Where are the electrons of Cs¹³⁺?

Cs¹³⁺ (molybdenum-like caesium) has 42 electrons and a fixed nucleus, with H = Σᵢ(−½∇ᵢ² − 55/rᵢ) + W (continuum, nonrelativistic, atomic units), where W sums 1/rᵢⱼ over 861 pairs. Let n count the electrons within R of the nucleus. Bound ⟨n⟩ in an exact ground state, of energy E, for R = 0.038, 0.14, 0.45 and 1.1 bohr.

Bounds are rounded outwards (lower ones down, upper ones up). The gap and percentages come from the printed numbers.

The Hartree–Fock determinant [Kr] 4d⁶ ⁵D gives E ≤ −7497. So for any number t, a lower bound L on H + tn gives, in the ground state, t⟨n⟩ ≥ L − E ≥ L + 7497. Smearing the 42 electrons to Gaussians of width s lowers their repulsion, and their difference from a screening charge (charges q shaped like exp(−r²/a²)) has a positive Coulomb energy. Dropping that square gives Onsager's inequality W ≥ Σᵢu(rᵢ) − D, with u(r) = maxₛ[Σq erf(r/√(a² + s²))/r − 1/(√(2π)s)] and D = ΣΣqq′/√(π(a² + a′²)). That leaves independent electrons, whose lowest levels we add up. At t = 0, (q, a) = (1.7, 0.027), (6.2, 0.079), (16.9, 0.22), (17, 0.6) gives D ≤ 2499.51 (the unrounded sum of self-energies near 42.7, 194, 518, 192 and cross terms near 142, 146, 54.3, 506, 197, 507). At a few radii, with one term for each Gaussian and the smeared electron's self-energy last, adding the terms as rounded:

r | best s | u(r) | screened charge 55 − ru
0.02 | 0.020 | 51 + 84 + 86 + 32 − 20 = 233 | 50.3
0.05 | 0.029 | 31.5 + 74.3 + 84.5 + 31.9 − 13.8 = 208.4 | 44.6
0.1 | 0.044 | 16.9 + 54.7 + 79.7 + 31.6 − 9.1 = 173.8 | 37.6
0.2 | 0.074 | 8.5 + 30.7 + 65.7 + 30.6 − 5.4 = 130.1 | 29.0
0.5 | 0.17 | 3.40 + 12.40 + 33.43 + 25.27 − 2.35 = 72.15 | 18.9
1 | 0.36 | 1.70 + 6.20 + 16.89 + 16.26 − 1.11 = 39.94 | 15.1
2 | 0.85 | 0.85 + 3.10 + 8.44 + 8.44 − 0.47 = 20.36 | 14.3

Lower bounds on the filled levels of −½∇² − 55/r + u are 1s² −1285.81, 2s² −208.26, 2p⁶ −198.03, 3s² −52.18, 3p⁶ −47.65, 3d¹⁰ −39.00, 4s² −17.56, 4p⁶ −15.82, 4d⁶ −12.68, so E ≥ −5162.70 − 2499.51 ≥ −7663. That gap, 166 or 2.2% of the upper bound's size, gets divided by t, so t can't be small, while a large t distorts the atom.

The term tn is a barrier of radius R for t > 0, which bounds the count from below, and a well for t < 0, which bounds it from above. The screening is refitted each time. The table has the best t tried from a round series, and, if that gives information, a smaller and a larger one.

R | t | L | count
0.038 | 300 | −7080 | ≥ 1.3
0.038 | 700 | −6394 | ≥ 1.5
0.038 | 1500 | −5432 | ≥ 1.3
0.038 | −200 | −8086 | ≤ 3.0
0.038 | −500 | −8784 | ≤ 2.6
0.038 | −1000 | −10177 | ≤ 2.7
0.14 | 70 | −6980 | ≥ 7.3
0.14 | 150 | −6297 | ≥ 8.0
0.14 | 300 | −5440 | ≥ 6.8
0.14 | −50 | −8203 | ≤ 14.2
0.14 | −100 | −8800 | ≤ 13.1
0.14 | −200 | −10205 | ≤ 13.6
0.45 | 20 | −7113 | ≥ 19.2
0.45 | 50 | −6395 | ≥ 22.0
0.45 | 100 | −5704 | ≥ 17.9
0.45 | −15 | −8096 | ≤ 40.0
0.45 | −30 | −8562 | ≤ 35.5
0.45 | −70 | −10083 | ≤ 37.0
1.1 | 15 | −7097 | ≥ 26.6
1.1 | 30 | −6659 | ≥ 27.9
1.1 | 70 | −5648 | ≥ 26.4
1.1 | −500 | −28646 | ≤ 42.3 (no information)

For the barrier of height 150 and radius 0.14, (q, a) = (1.9, 0.029), (4.1, 0.087), (18, 0.24), (18, 0.66) gives D ≤ 2146.94 and, per electron, the lower bounds 1s² −1166.95, 2s² −136.73, 2p⁶ −112.19, 3s² −42.53, 3p⁶ −37.55, 3d¹⁰ −37.08, 4s² −15.56, 4p⁶ −13.93, 4d⁶ −12.16, so H + tn ≥ −4149.32 − 2146.94 ≥ −6297. Hence ⟨n⟩ ≥ (−6297 + 7497)/150 ≥ 8.0. Keeping the screening of t = 0 would give only 7.7.

For the well of depth 100 and radius 0.14, (q, a) = (1.8, 0.027), (7.8, 0.084), (15.2, 0.19), (17.1, 0.57) gives D ≤ 2821.22 and, per electron, the lower bounds 1s² −1362.27, 2s² −269.61, 2p⁶ −267.00, 3s² −54.30, 3p⁶ −49.47, 3d¹⁰ −48.87, 4s² −17.79, 4p⁶ −16.07, 4d⁶ −14.32, so H + tn ≥ −5977.80 − 2821.22 ≥ −8800. Hence ⟨n⟩ ≤ (−8800 + 7497)/(−100) ≤ 13.1. Keeping the screening of t = 0 would give only 13.3.

Taking the best rows, and that the count lies between 0 and 42:

R | subshells with ⟨r⟩ < R | determinant's count | certified count | enclosed charge 55 − ⟨n⟩
0.038 | 1s | 2.0 | 1.5 to 2.6 | 52.4 to 53.5
0.14 | 1s 2s 2p | 10.2 | 8.0 to 13.1 | 41.9 to 47.0
0.45 | 1s 2s 2p 3s 3p 3d | 27.9 | 22.0 to 35.5 | 19.5 to 33.0
1.1 | 1s 2s 2p 3s 3p 3d 4s 4p 4d | 40.9 | 27.9 to 42.0 | 13.0 to 27.1

The intervals span 55%, 50%, 48% and 34% of the determinant's counts. On average at most 14.1 electrons lie beyond 1.1 bohr.